The low levels of an electron and 8 charges in a centred pentagonal bipyramid

Nucleus 1 (charge 6) is at (0,0,0); nuclei 2–6 (charge 0.25) are at height z = 0, 3 from the z axis, at azimuths 0°, 72°, …, 288°; nucleus 7 (charge 0.25) is at (0,0,3); nucleus 8 (charge 0.25) is at (0,0,−3). They are held fixed. An electron in ℝ³, at distances r₁, …, r₈ from them, has H = −½Δ − 6/r₁ − 0.25/r₂ − … − 0.25/r₈ in atomic units. Which levels lie below −2, and in what order?

Bounds are rounded outwards (lower ones down, upper ones up). Gaps come from the printed bounds.

The point group D₅h makes the sites within {2–6} and {7,8} equivalent. Its 8 symmetry sectors are named here by a function that belongs to each, about the centroid, (s) being the invariant one and φ the azimuth; (x,y), (xy), (xz) and (xyz) are 2-fold. The second level of (s) is called 2(s). One s orbital on each of the 8 sites spans 3×(s), (x,y), (z) and (xy), and the 24 p orbitals span 2×(s), 4×(x,y), 3×(z), 2×(xy), 2×(xz), (xyz) and (sin 5φ).

Charge 6 alone has shells at −18, −9/2 and −2, and the others add −0.583 at its site. First-order perturbation theory within each shell is uncertified, and its states, described in brackets, needn't resemble the true ones. Matched to each sector's levels by rank, it puts 1(s) (1s) near −18.58, 1(x,y) (2p) near −5.084, 2(s) (2s) near −5.083, 1(z) (2p) near −5.082, 3(s) (mostly 3d) near −2.595, 1(xy) (3d) near −2.588, 2(x,y) (3p) near −2.579, 4(s) (mostly 3s) near −2.570, 2(z) (3p) near −2.567 and 1(xz) (3d) near −2.567.

By Birman–Schwinger, the levels below −(2)²/2 are as many as the eigenvalues above 2 of Σ ZᵢPᵢₙ/n, where Zᵢ is site i's charge and Pᵢₙ projects on its shell n of Sturmians (hydrogen orbitals with exponent 2) in the inner product of −½Δ + 2. Past shell N, replacing 1/n by 0 can only lower that count, and by 1/(N+1) only raise it. The larger count is finite once 7.75/(N+1) < 2, from N = 3 on. Interval arithmetic gives these numbers of levels in each sector, and of states in all:
N | (s) | (x,y) | (z) | (xy) | (xz) | others | states | time
2 | ≥2 | ≥1 | ≥1 | ≥0 | ≥0 | ≥0 | ≥5 | 10 ms
3 | 4–7 | 2–4 | 2–4 | 1–3 | 1 | 0 | 14–27 | 30 ms
4 | 4 | 2 | 2 | 1 | 1 | 0 | 14 | 40 ms
So exactly 14 states, not counting spin, lie below −2.

Moving the exponent from 2 until a count changes encloses each level E.
level | N=4 (0.1 s) | N=8 (0.3 s) | N=15 (3.8 s) | functions | last gap/(−E)
1(s) | [−20.2, −17.9] | [−19.2, −18.0] | [−18.75, −18.35] | 665 | 2%
2(s) | [−5.63, −4.61] | [−5.29, −4.98] | [−5.16, −5.01] | 665 | 3%
3(s) | [−2.88, −2.26] | [−2.68, −2.53] | [−2.618, −2.590] | 665 | 1%
4(s) | [−2.82, −2.18] | [−2.614, −2.521] | [−2.594, −2.545] | 665 | 2%
1(x,y) | [−5.62, −4.54] | [−5.19, −4.86] | [−5.100, −5.047] | 1064 | 1%
2(x,y) | [−2.86, −2.27] | [−2.66, −2.47] | [−2.597, −2.554] | 1064 | 2%
1(z) | [−5.62, −4.53] | [−5.19, −4.86] | [−5.098, −5.044] | 585 | 1%
2(z) | [−2.85, −2.26] | [−2.65, −2.46] | [−2.585, −2.541] | 585 | 2%
1(xy) | [−2.82, −2.20] | [−2.609, −2.517] | [−2.5903, −2.5834] | 1055 | 0.3%
1(xz) | [−2.80, −2.18] | [−2.589, −2.493] | [−2.5691, −2.5618] | 920 | 0.3%
Of 37 pairs of levels in different sectors, these columns order 20, 20 and 23. N = 15 proves 1(s) < (2(s), 1(x,y), 1(z), not fully ordered) < (3(s), 2(x,y), 4(s), 1(xy), 2(z), 1(xz), not fully ordered).

The counts are also what Lehmann's method needs. If (H−λ)(H+2) is negative on the span of m independent trial functions of a sector, the top m of its counted levels lie above λ. With Ritz's upper bounds, even-tempered s, p, d and f Gaussians of that symmetry give
1(s) in [−18.58393, −18.58330], 2(s) in [−5.08392, −5.08331], 3(s) in [−2.59758, −2.59679] and 4(s) in [−2.5740, −2.5726] (180 functions, 20 s);
1(x,y) in [−5.08441, −5.08405] and 2(x,y) in [−2.5834, −2.5821] (154 functions, 51 s);
1(z) in [−5.08210, −5.08174] and 2(z) in [−2.5711, −2.5697] (113 functions, 13 s);
1(xy) in [−2.5899, −2.5887] (137 functions, 75 s);
1(xz) in [−2.5689, −2.5673] (82 functions, 61 s).
Taking the better of each pair of bounds, 1(s) < 1(x,y) < 2(s) < 1(z) < 3(s) < 1(xy) < 2(x,y) < 4(s) < 2(z) < 1(xz).

The first excitation, to 1(x,y), costs between 13.4 and 13.5. Among the pairs of levels in different sectors that the first-order estimate orders, these bounds confirm 36 and reverse none.

With all lengths times 0.5, N = 15 gives 1(s) in [−19.23, −19.07], 1(x,y) in [−5.6678, −5.6583], 2(s) in [−5.683, −5.613], 1(z) in [−5.6513, −5.6416], 3(s) in [−3.0753, −3.0740], 1(xy) in [−3.04196, −3.04108], 2(x,y) in [−2.905, −2.892], 4(s) in [−2.862, −2.808], 2(z) in [−2.883, −2.870] and 1(xz) in [−2.95752, −2.95668]. So on the way 2(x,y) crosses 1(xz), 4(s) crosses 2(z), 4(s) crosses 1(xz) and 2(z) crosses 1(xz).